The magnetization curve of the spin-½ Heisenberg comb on a J₁–J₂ backbone

Each cell n ∈ ℤ has spins aₙ and bₙ of length ½ (ħ = 1), and

H = H₀ − h Sᶻ_total, with H₀ = Σₙ [aₙ·aₙ₊₁ + 0.25 aₙ·bₙ + 2 aₙ·aₙ₊₂].

Bound M, the ground state's Sᶻ per cell, for h ≥ 0.

Bounds on energies, M and h are rounded outwards (lower ones down, upper ones up). Widths come from the printed bounds.

Let e(h) be the ground-state energy per cell. At h = 4.4, the translates of

K = 0.5 a₁·a₂ + 0.5 a₂·a₃ + 0.25 a₂·b₂ + 2 a₁·a₃ − 2 aᶻ₁ − 0.4 aᶻ₂ − 2 aᶻ₃ − 2.25 bᶻ₁ − 2.15 bᶻ₂

add up to H. The lowest sectors of K begin at −1.321 for total Sᶻ = −½ (10 states), −3.571 for ½ (10), −3.8804 for 3/2 (5) and −3.5875 for 5/2 (1). So e(4.4) ≥ −3.881.

Below, L ≤ e comes in the same way from clusters of up to nine spins, with the best added operator that cancels between translates. These are separate certificates, which are not printed, and L(4.4) = −3.746 improves on the bound from K. A matrix-product state with ⟨H₀⟩ ≤ ε and magnetization m (both rounded safely) gives e ≤ U = ε − hm, rounded up. Reversing all spins shows that M ≥ 0 for h > 0. A ground state at h is a trial state at h′, so (h′ − h)M ≤ U(h) − L(h′), and the best h′ on each side gives the last column. A cluster certificate proves M = 1 for h > 5.191.

h | ε | m | U | L | proved M
0 | −0.9298 | 0 | −0.9298 | −1.031 | within ±0.60
0.4 | −0.9002 | 0.5089 | −1.1037 | −1.221 | 0.18 to 0.65
0.8 | −0.8853 | 0.534 | −1.3125 | −1.432 | 0.35 to 0.68
1.2 | −0.8619 | 0.5574 | −1.5307 | −1.653 | 0.41 to 0.69
1.6 | −0.8285 | 0.5812 | −1.7584 | −1.887 | 0.45 to 0.71
2 | −0.7834 | 0.6063 | −1.996 | −2.133 | 0.48 to 0.73
2.4 | −0.7247 | 0.6329 | −2.2436 | −2.393 | 0.51 to 0.76
2.8 | −0.6363 | 0.6666 | −2.5027 | −2.66 | 0.53 to 0.78
3.2 | −0.5552 | 0.6932 | −2.7734 | −2.926 | 0.56 to 0.81
3.6 | −0.4345 | 0.7286 | −3.0574 | −3.193 | 0.58 to 0.84
4 | −0.2778 | 0.7698 | −3.357 | −3.46 | 0.61 to 0.86
4.4 | −0.0679 | 0.8197 | −3.6745 | −3.746 | 0.64 to 0.90
4.8 | 0.2367 | 0.8857 | −4.0146 | −4.066 | 0.69 to 0.94
5.2 | 0.8125 | 1 | −4.3875 | −4.3875 | 1

The trial magnetization rises at every step of this grid until it saturates.

At h = 2.4, the rows 0.4 and 4.4 give (−1.221 + 2.2436)/2 ≤ M ≤ (−2.2436 + 3.746)/2. That interval depends on the cluster (a run of sites in the order a₁, b₁, a₂, …) as follows. The row a₁…a₃ beats the −3.881 of K on the same cluster, because K has only simple weights and no other added operator.

best of up to three clusters of each length, by the sum of both L | L(0.4) | L(4.4) | M(2.4) | width, as a part of saturation | time
a₁…a₃ | −1.704 | −3.852 | 0.26 to 0.81 | 55% | 0.1 s
a₁…b₃ | −1.702 | −3.852 | 0.27 to 0.81 | 54% | 0.1 s
a₁…a₄ | −1.702 | −3.786 | 0.27 to 0.78 | 51% | 0.2 s
a₁…b₄ | −1.702 | −3.786 | 0.27 to 0.78 | 51% | 0.5 s
first table (up to 9 spins) | −1.221 | −3.746 | 0.51 to 0.76 | 25% | 5 s

The rounded table can't prove an exactly flat plateau, but it limits how wide one can be. A state of magnetization M has ⟨H₀⟩ ≥ L + hM for every row of the first table. To be a ground state it must lie at or below every trial energy, which is possible only between the fields listed here for chosen values of M.

M | ⟨H₀⟩ ≥ | lowest h | highest h
0 | −1.031 | 0 | (−0.9002 + 1.031)/0.5089 ≤ 0.26
1/2 | −1.021 | 0 | (−0.7247 + 1.021)/(0.6329 − 0.5) ≤ 2.23